Bounds on ground-state correlations in the spinless t–V model on a chain with triangles, pentagons and four sites per cell at n = 1/2

Spinless fermions move on an infinite one-dimensional lattice with sites A, B, C and D in each cell. Each cell's bonds, with the far end's cell offset in brackets, are of four types:
  α: A–B, A–C(1)
  β: B–C
  γ: B–D, C–D
  δ: D–D(1)
Coordination numbers are 2 for A, 3 for B and C, and 4 for D.

  H = Σ_bonds [−t T_ij + V q_i q_j],

with T_ij = c†_i c_j + h.c. and q_i = n_i − ½. Here t = 1 and V = −1. There are n = 1/2 fermions per site, or 2 per cell, and e is the ground-state energy per site. What can be proved about ⟨q(B0) q(D0)⟩ and ⟨T(B0,D0)⟩ and about other local means, in any ground state averaged over the translations and point symmetries of H? Sites are named by position, so B1 is site B of cell 1.

Bounds and proved ranges are rounded outwards (lower ends down, upper ends up). Percentages and ratios come from the printed numbers.

The state's expectation values (moments) have the given density, and obey four more kinds of constraint. Minimizing and maximizing a mean over all symmetric moments that do so is a semidefinite program, whose dual certifies the range.

Positivity: ⟨O†O⟩ ≥ 0 for every O on one bond, and for all linear combinations of the following. Operators are taken from windows: those of radius 0 to 3, counted in bonds, around the sites A0 B0 hold 2, 5, 9 and 14 sites. The largest supplies c_i. That of radius 2 supplies n_i; c†_i c_j; c_i c_j; q_i c_j; q_i c_l. Here a pair i, j is a bond; l is two bonds from i. Adjoints are included. Positivity is also imposed for all O on the sites A0 B0 C0 D0 D1. These involve 792 moments and give e ≥ −0.69546.

Energy: a ground state lies below every trial state. Uncorrelated sites, filled at random, have energy 0. A Hartree–Fock state with about equal densities on equivalent sites gives e ≤ −0.67489. Matrix-product states of bond dimension 16 and 40 give e ≤ −0.68567 and −0.68577. So the moments' energy is held below −0.68577.

Stationarity: ⟨[H, O]⟩ = 0 for every number-conserving O. A search among O of low degree gave 29 independent equations with no new moments, raising the bound to −0.69501. Examples follow.
O = c†_i c_j − h.c., with i = D1, j = B1, gives after merging equivalent terms
  −2⟨q(B1)⟩ + 2⟨q(D1)⟩ + ⟨T(A1,D1)⟩ − ⟨T(B1,C1)⟩ + ⟨T(B1,D1)⟩ − ⟨T(B1,D2)⟩ − ⟨T(D0,B1)⟩ + ⟨q(A1) T(B1,D1)⟩ − ⟨q(D2) T(B1,D1)⟩ − ⟨q(D0) T(B1,D1)⟩ = 0.
From the best trial state's unrounded means these terms are about 0.072, −0.038, −0.201, −0.489, 0.448, 0.150, −0.043, 0.107, −0.022 and 0.016, which cancel to three decimals. Without stationarity, the moments found at the lowest and highest ⟨q(B0) q(D0)⟩ make it 0.17 and −0.09.
O = c†_i c_j − h.c., with i = B0, j = A0, gives after merging equivalent terms
  −2⟨q(A0)⟩ + 2⟨q(B0)⟩ − ⟨T(A0,C0)⟩ − ⟨T(A0,D0)⟩ + ⟨T(B0,C1)⟩ − ⟨q(C0) T(A0,B0)⟩ − ⟨q(D0) T(A0,B0)⟩ + ⟨q(B0) T(A0,C1)⟩ = 0.
From the best trial state's unrounded means these terms are about −0.18, −0.07, 0.09, 0.20, 0.04, −0.004, −0.03 and −0.05, which cancel to two decimals. Without stationarity, the moments found at the lowest and highest ⟨q(B0) q(D0)⟩ make it −0.03 and 0.02.

Stability: the state is a ground state of H − μN for some chemical potential μ, so ⟨O†[H − μN, O]⟩ ≥ 0. This is imposed for linear combinations of one-site operators from the window of radius 2. Since μ is unknown, they have to conserve N. For Hermitian O it is the sum rule ⟨[O, [H, O]]⟩ ≥ 0:
  O = q(B0) gives ⟨T(A0,B0)⟩ + ⟨T(B0,C0)⟩ + ⟨T(B0,D0)⟩ ≥ 0.

The table has the proved ranges as constraints are added, and then as some are weakened again.
constraints | ⟨q(B0) q(D0)⟩ | ⟨T(B0,D0)⟩ | seconds
single bonds and energy | −0.250 to 0.250 | −0.253 to 1.000 | 0.1
positivity and energy | −0.066 to 0.015 | 0.318 to 0.527 | 3
+ stationarity | −0.052 to 0.001 | 0.364 to 0.482 | 3
+ stability | −0.052 to 0.001 | 0.364 to 0.482 | 3
all four, with the mean-field ceiling −0.67489 | −0.061 to 0.017 | 0.330 to 0.509 | 2
no energy ceiling | −0.227 to 0.250 | −0.082 to 0.603 | 2
no energy ceiling and no stability | −0.229 to 0.250 | −0.644 to 0.603 | 2
For ⟨q(B0) q(D0)⟩, stationarity narrows the range by 35%. With no ceiling it is 9.0 times as wide. For ⟨T(B0,D0)⟩, stationarity narrows the range by 44%. With no ceiling it is 5.8 times as wide, and there stability cuts 45% of the range.

With all constraints, the proved ranges are these, beside uncertified values.
mean | bonds apart | proved range | best trial state | mean field
⟨q(B0)⟩ | 0 | −0.055 to −0.001 | −0.036 | −0.040
⟨q(D0)⟩ | 0 | −0.086 to 0.051 | −0.019 | −0.023
⟨q(A0)⟩ | 0 | 0.026 to 0.123 | 0.091 | 0.102
⟨T(B0,D0)⟩ | 1 | 0.364 to 0.482 | 0.448 | 0.464
⟨T(D0,D1)⟩ | 1 | 0.377 to 0.518 | 0.438 | 0.436
⟨T(A0,B0)⟩ | 1 | 0.569 to 0.641 | 0.623 | 0.627
⟨T(B0,C0)⟩ | 1 | 0.419 to 0.543 | 0.489 | 0.500
⟨T(B0,C1)⟩ | 2 | −0.070 to 0.115 | 0.042 | 0.042
⟨T(C0,D1)⟩ | 2 | −0.115 to 0.118 | 0.043 | 0.047
⟨T(A0,C0)⟩ | 2 | −0.175 to −0.002 | −0.093 | −0.098
⟨q(B0) q(D0)⟩ | 1 | −0.052 to 0.001 | −0.040 | −0.053
⟨q(D0) q(D1)⟩ | 1 | −0.070 to 0.016 | −0.031 | −0.047
⟨q(A0) q(B0)⟩ | 1 | −0.098 to −0.053 | −0.085 | −0.102
⟨q(B0) q(C0)⟩ | 1 | −0.066 to −0.006 | −0.044 | −0.061
⟨q(D0) q(D2)⟩ | 2 | −0.094 to 0.078 | −0.005 | −0.0005
⟨q(A0) q(D0)⟩ | 2 | −0.044 to 0.010 | −0.024 | −0.014

The ranges prove, for instance, ⟨q(A0)⟩ > ⟨q(B0)⟩, ⟨T(A0,B0)⟩ > ⟨T(B0,D0)⟩, ⟨T(A0,B0)⟩ > ⟨T(D0,D1)⟩ and ⟨T(A0,B0)⟩ > ⟨T(B0,C0)⟩. They exclude the mean-field value of ⟨q(B0) q(D0)⟩ and ⟨q(A0) q(B0)⟩. The energy itself is known to 1.3% of the 0.68577 gained over the uncorrelated sites: −0.69501 ≤ e ≤ −0.68577.